Quantum Max Cut on a graph with 8 vertices and 16 edges

On 8 qubits, hᵢⱼ = (1 − SWAPᵢⱼ)/2 projects on a singlet. Bound the top eigenvalue λ of Σ hᵢⱼ over the 16 edges 1–2, 1–6, 1–8, 2–3, 2–5, 2–6, 3–4, 3–6, 4–5, 4–6, 4–7, 5–6, 5–8, 6–7, 6–8, 7–8.

Bounds are rounded outwards (lower ones down, upper ones up). Percentages come from the printed bounds, and the share of λ that the matching achieves is rounded down.

Any state's score bounds λ from below. A maximum cut, {1,3,5,7} | {2,4,6,8}, misses 2–6, 4–6, 6–8, and scores 13/2 as a product state. Singlets on the matching 1–8, 2–5, 3–6, 4–7 leave 1/4 on the other edges, and score 4 + 12/4 = 7.

From above, a star of d edges has Σh ≤ (d+1)/2, so the positive parts of 2⟨h⟩ − 1 form a fractional matching. Its dual, yᵢ + yⱼ ≥ 1 with y = 1/2 on every vertex, gives λ ≤ (16 + 4)/2 = 10.

Squares of Hermitian operators are nonnegative, and expand by h² = h and {hᵢⱼ, hᵢₖ} = (hᵢⱼ + hᵢₖ − hⱼₖ)/2. Images are under the 6 symmetries generated by (2 8)(3 7) and (1 3)(4 8).
  (2 − (h₁₂ + h₂₃ + h₂₅ + h₂₆))² = 4 − 1.5(h₁₂ + h₂₃ + h₂₅ + h₂₆) − 0.5(h₁₃ + h₁₅ + h₁₆ + h₃₅ + h₃₆ + h₅₆), weight 4, 3 images
  (2 − (h₁₆ + h₃₆ + h₆₇))² = 4 − 2(h₁₆ + h₃₆ + h₆₇) − 0.5(h₁₃ + h₁₇ + h₃₇), weight 1
The weighted sum is ≥ 0, with constant 3×4×4 + 4 = 52. Dropping non-edges, each coefficient of −h should reach 6:
  1–2, 1–8, 2–3, 3–4, 4–7, 7–8: 4×1.5 = 6
  1–6, 3–6, 6–7: 2×4×0.5 + 2 = 6
  2–5, 4–5, 5–8: 4×1.5 = 6
  2–6, 4–6, 6–8: 4×1.5 = 6
  5–6: 3×4×0.5 = 6
So λ ≤ 52/6 < 8.6667.

Diagonalization certifies 8.38557 ≤ λ ≤ 8.38558. Measured from the lower end, the stars are 19% off and these squares 3.4%. At level k of a hierarchy, a semidefinite program finds the best sum of squares of degree-k polynomials in Paulis or swaps:
  Pauli level 1 (9 moments): λ ≤ 11.5368, 38% off
  swap level 1 (53 moments): λ ≤ 8.4164, 0.37% off
  Pauli level 2 (53 moments): λ ≤ 8.3927, 0.085% off
  swap level 1 plus products of two edges (139 moments, 0.1 s): λ ≤ 8.38559, <0.001% off

Uncertified ⟨h⟩ at swap level 1 (in brackets, the top eigenstate), for one edge of each symmetry class: 0.67 (0.66) on 1–2, 0.63 (0.63) on 1–6, 0.64 (0.63) on 2–5, 0.03 (0.02) on 2–6, 0.52 (0.55) on 5–6. The relaxation puts 7.502 on the 21 pairs within {1…6,8}, where a total spin ≥ 1/2 allows (7 − 1)(7 + 3)/8 = 7.5. That constraint with its symmetry images gives 8.4159, closing 2% of the gap.

Total spin 4 scores 0. For each lower total spin S, the top eigenvalue, and its bound from swap level 1 with ⟨hS²⟩ = S(S+1)⟨h⟩ imposed:
  S = 3, irrep [7,1], dimension 8 − 1 = 7: 4; bound 4.001
  S = 2, irrep [6,2], dimension 28 − 8 = 20: x/2 ≈ 6.207, where x² − 22x + 119 = 0; bound 6.208
  S = 1, irrep [5,3], dimension 56 − 28 = 28: x/2 ≈ 7.686, where x² − 25x + 148 = 0; bound 7.729
  S = 0, irrep [4,4], dimension 70 − 56 = 14: x/2 ≈ 8.386, where x⁴ − 48x³ + 841x² − 6366x + 17530 = 0; bound 8.415
Only S = 0 has a bound reaching λ.

By the printed squares alone, the matching achieves 7/8.6667 ≥ 80.7% of λ.